Li²⁺ in a narrow cone: hypervirial bounds

In atomic units, H = −½∇² − 3/r acts in the 3D continuum region r < 4, cos θ > √(3/5), with ψ = 0 at r = 4 and ψ = 0 on the cone. Use moments of the density to locate E, the second level with the angular factor 5cos³θ − 3cos θ, and its force on the wall at r = R = 4, meaning −∂E/∂R at fixed potential. Levels are counted within that sector.

Bounds, including intermediate ones, are rounded outwards (lower ones down, upper ones up). Gaps come from the printed numbers.

With r = 4x and e = 32E, u = r × (radial function) obeys −u″ + Qu = eu, where Q = 12/x² − 24/x. Let ∫u² dx = 1 and w = u′(1)². For g(0) = 0, the commutator with g∂ + ∂g gives ⟨Dg⟩ = g(1)w, where Dg = ½g‴ + 2(e − Q)g′ − Q′g. So
  g = x: w = 2e + 24⟨1/x⟩
  g = x²: w = 4e⟨x⟩ − 24⟨1/x⟩ + 72
  g = x³: w = 6e⟨x²⟩ − 45 + 120⟨x⟩
  g = x⁴: w = 8e⟨x³⟩ − 60⟨x⟩ + 168⟨x²⟩
  g = x⁵: w = 10e⟨x⁴⟩ − 66⟨x²⟩ + 216⟨x³⟩
  g = x⁶: w = 12e⟨x⁵⟩ − 60⟨x³⟩ + 264⟨x⁴⟩
  g = x⁷: w = 14e⟨x⁶⟩ − 39⟨x⁴⟩ + 312⟨x⁵⟩
  g = x⁸: w = 16e⟨x⁷⟩ + 360⟨x⁶⟩
If Dg > 0 inside and g(1) ≤ 0, the two sides have opposite signs, so no level has that e. Dg is linear in e, so checking two energies excludes all between. The windows below are placed knowing the levels, from local-energy bounds.

g = 3x − 47x² + 324x³ − 1176x⁴ + 2343x⁵ − 2563x⁶ + 1442x⁷ − 326x⁸ has g(1) = 0 and
  x·Dg = e(6x − 188x² + 1944x³ − 9408x⁴ + 23430x⁵ − 30756x⁶ + 20188x⁷ − 5216x⁸) + 1200 − 17964x + 109440x² − 352206x³ + 659868x⁴ − 732870x⁵ + 449904x⁶ − 117360x⁷.
At e = 24 that is 1200 − 17820x + 104928x² − 305550x³ + 434076x⁴ − 170550x⁵ − 288240x⁶ + 367152x⁷ − 125184x⁸, which stays above 0.77 on 0 < x < 1, coming closest near x = 0.76.
At e = 34 that is 1200 − 17760x + 103048x² − 286110x³ + 339996x⁴ + 63750x⁵ − 595800x⁶ + 569032x⁷ − 177344x⁸, which stays above 1.2 on 0 < x < 1, coming closest near x = 0.82.
This excludes 24 ≤ e ≤ 34.

g = 9x − 134x² + 834x³ − 2592x⁴ + 3657x⁵ − 7159x⁷ + 9699x⁸ − 5502x⁹ + 1188x¹⁰ has g(1) = 0 and
  x·Dg = e(18x − 536x² + 5004x³ − 20736x⁴ + 36570x⁵ − 100226x⁷ + 155184x⁸ − 99036x⁹ + 23760x¹⁰) + 3432 − 47178x + 255600x² − 676818x³ + 789912x⁴ + 279201x⁵ − 2233608x⁶ + 3161520x⁷ − 2073744x⁸ + 541728x⁹.
At e = 40 that is 3432 − 46458x + 234160x² − 476658x³ − 39528x⁴ + 1742001x⁵ − 2233608x⁶ − 847520x⁷ + 4133616x⁸ − 3419712x⁹ + 950400x¹⁰, which stays above 2.3 on 0 < x < 1, coming closest near x = 0.49.
At e = 47 that is 3432 − 46332x + 230408x² − 441630x³ − 184680x⁴ + 1997991x⁵ − 2233608x⁶ − 1549102x⁷ + 5219904x⁸ − 4112964x⁹ + 1116720x¹⁰, which stays above 1.3 on 0 < x < 1, coming closest near x = 0.80.
This excludes 40 ≤ e ≤ 47.

Local-energy bounds show that the second level is the only one between e = 47 and 99, with the next Δ ≈ 73.3 higher. For each degree of g, linear programs extend chains of excluded windows inwards from those two values until the steps become small, each aimed part of the way to the known level and checked exactly. On what is left, any g with g(1) = 1 puts w between the extremes of Dg.
degree | new windows | e ≥ | e ≤ | gap/Δ | w ≥ | w ≤ | seconds
4 | 0 | 47 | 99 | 0.71 | – | – | 0.05
6 | 0 | 47 | 99 | 0.71 | – | – | 0.07
8 | 0 | 47 | 99 | 0.71 | – | – | 0.1
10 | 3 | 54 | 99 | 0.61 | – | – | 0.2
12 | 17 | 60.9 | 67.8 | 0.094 | 168 | 183 | 0.7
14 | 12 | 62.31 | 63.07 | 0.010 | 171.6 | 173.3 | 0.7
16 | 11 | 62.679 | 62.749 | 9.5e-4 | 172.41 | 172.57 | 0.8
The best of these give 1.9587 ≤ E ≤ 1.9610, and the force w/(2R³) = w/128 lies between 1.3469 and 1.3483.

The eigenfunction has e ≈ 62.71, ⟨1/x⟩ ≈ 1.9609, ⟨x⟩ ≈ 0.58819 and ⟨x²⟩ ≈ 0.39042 (uncertified), so the first relation reads w ≈ 125.42 + 47.06 ≈ 172.